A donor in a prolate valley and a magnetic field

The masses along x, y and z are 1, 1 and 2. In effective atomic units H = ½(p_x + A_x)² + ½(p_y + A_y)² + 0.25p_z² − 1/r, with A = ½(−y, x, 0) for a field B = 1. Enclose E, the second level with L_z = m = −1 and even parity under z → −z, in the 3D continuum.

Bounds are rounded outwards (lower ones down, upper ones up). Gaps and percentages come from the printed numbers.

Without the attraction the spectrum starts at E₀ = 0.5, the lowest Landau level.

Lowering every inverse mass to 0.5 and dropping the harmonic term leaves a Coulomb level with n = 3, so E ≥ −1/(2·0.5·3²) − 0.5 ≥ −0.6112.

To prove E ≥ ε, show that H − ε has at most one negative eigenvalue. For a share t of the kinetic energy, write H − ε = [t(p² + λ²)/2 − 1/r] + W. The bracket is diagonal in the Sturmians, which are Coulomb functions with the common exponent λ and ⟨1/r⟩ = 1. Its entries are tλn − 1, with n = radial nodes + ℓ + 1, so only the first few are negative. W is a sum of squares ‖Xψ‖². Projecting each Xψ on a few Sturmians can only lower it, and leaves a finite matrix (Bazley–Fox).

Take t = 0.5, λ = 0.35 and ε = −0.0307, so that W = 0.25|p_x − ip_y − ½i(x − iy)|² + 0.0625(x² + y²) + 0.000075 in this sector, where |X|² means X†X. Drop the last term, which is positive. Let c₁ to c₈ be ψ's coefficients on (nℓ) = 2p, 3p, 4p, 4f, 5p, 5f, 6p, 6f. The bracket is nonnegative on all others, and on these it gives
  −0.65c₁² − 0.475c₂² − 0.3c₃² − 0.3c₄² − 0.125c₅² − 0.125c₆² + 0.05c₇² + 0.05c₈².
Projected on n ≤ 4, the term in |p_x − ip_y − ½i(x − iy)|² adds
  14.77(c₁ − 1.677c₂ + 1.151c₃ − 0.6099c₄ − 0.3096c₅ + 0.2276c₆ + 0.01635c₇ − 0.01070c₈)²
  + 24.32(c₂ − 2.091c₃ + 0.3051c₄ + 1.533c₅ − 0.6668c₆ − 0.3790c₇ + 0.2481c₈)².
The term in x² + y² adds
  17.49(c₁ − (3/2)c₂ + (3√10/10)c₃ − (2√15/15)c₄ − (√5/10)c₅ + (√30/30)c₆)²
  + 30.61(c₂ − (3√10/5)c₃ + (8√15/105)c₄ + (3√5/5)c₅ − 0.5738c₆ − (2√35/35)c₇ + (2√15/35)c₈)²
  + 16.03(c₃ − (25√2/22)c₅ + (2√14/11)c₇)²
  + 18.33(c₄ − (29√2/44)c₆ + (3/11)c₈)²
  + 2.319(c₅ − (2√7/7)c₇)²
  + 10.73(c₆ − (√2/3)c₈)².
The sum has the diagonal 31.6, 135, 268, 33.1, 158, 48.8, 15.8, 6.80. Eliminating c₈ down to c₁ gives the pivots 6.80, 12.7, 2.85, 11.0, 0.601, 4.03, −1.63, 2.83. With only one negative pivot, E ≥ −0.0307.

Now every square is projected on n ≤ N + 1 and ℓ ≤ max ℓ + 1. The upper bound is Rayleigh–Ritz's on n ≤ N, with its own λ, and both are checked in interval arithmetic.
N | max ℓ | functions | λ | t | lower | upper | gap/binding | seconds, given λ
3 | 2 | 2 | 1.4 | 0.17 | 0.15 | 1.20 | 5.8 | 0.05
4 | 3 | 4 | 1.4 | 0.144 | 0.21 | 0.47 | 1.4 | 0.05
6 | 5 | 9 | 1.4 | 0.11 | 0.282 | 0.364 | 0.45 | 0.06
8 | 7 | 16 | 1.4 | 0.093 | 0.3142 | 0.335 | 0.11 | 0.06
11 | 10 | 30 | 2 | 0.061 | 0.31690 | 0.3212 | 0.024 | 0.06
15 | 14 | 56 | 2 | 0.06 | 0.317443 | 0.31793 | 0.0027 | 0.06
21 | 18 | 108 | 2.5 | 0.044 | 0.3174835 | 0.317531 | 2.6e-4 | 0.08
29 | 22 | 198 | 3 | 0.033 | 0.31748638 | 0.3174912 | 2.6e-5 | 0.1
41 | 28 | 378 | 4 | 0.02 | 0.31748661 | 0.31748678 | 9.3e-7 | 0.3
The binding energy obeys 0.18251322 ≤ E₀ − E ≤ 0.18251339, and relative gaps use its lower end. The earlier lower bounds fall short of the best upper one by 509% (heaviest mass) and 191% (the worked projection).

At N = 29 and ε = 0.31748638, W = 0.4835|p_x − ip_y − ½i(x − iy)|² + 0.004125(x² + y²) + 0.2335p_z² + 0.00101362. Without the term in |p_x − ip_y − ½i(x − iy)|², the bound is −0.40; without x² + y², the bound is 0.301; without p_z², the bound is 0.06.

Keeping only the lowest angular momenta, at N = 29 and the same λ, with t searched afresh:
max ℓ | its weight in ψ at N = 41 (uncertified) | lower | upper
1 | 0.1561 | 0.19 | 0.93
3 | 0.5802 | 0.268 | 0.406
5 | 0.1935 | 0.3129 | 0.347
7 | 0.0524 | 0.3160 | 0.3275
9 | 0.0133 | 0.31708 | 0.3210

The best Ritz function's moments (uncertified) are ⟨1/r⟩ ≈ 0.277, ⟨x² + y²⟩ ≈ 3.82, ⟨z²⟩ ≈ 16.3, ⟨p_x² + p_y²⟩ ≈ 1.05 and ⟨p_z²⟩ ≈ 0.358.

Other levels, bounded the same way:
sector | level | lower | upper | level − E ≥ | ≤
m = 0, even in z | 1 | −0.47865 | −0.47858 | −0.79614 | −0.79606
m = 0, odd in z | 1 | 0.12707 | 0.12708 | −0.19042 | −0.19040
m = −1, odd in z | 1 | 0.22432 | 0.22433 | −0.09317 | −0.09315
m = −1, even in z | 1 | −0.00431 | −0.00429 | −0.32180 | −0.32177

Varying B:
B | E₀ | binding at least | at most
0.3 | 0.15 | 0.13505 | 0.13506
0.7 | 0.35 | 0.16729 | 0.16731
1 | 0.5 | 0.18251 | 0.18252
1.4 | 0.7 | 0.19759 | 0.19760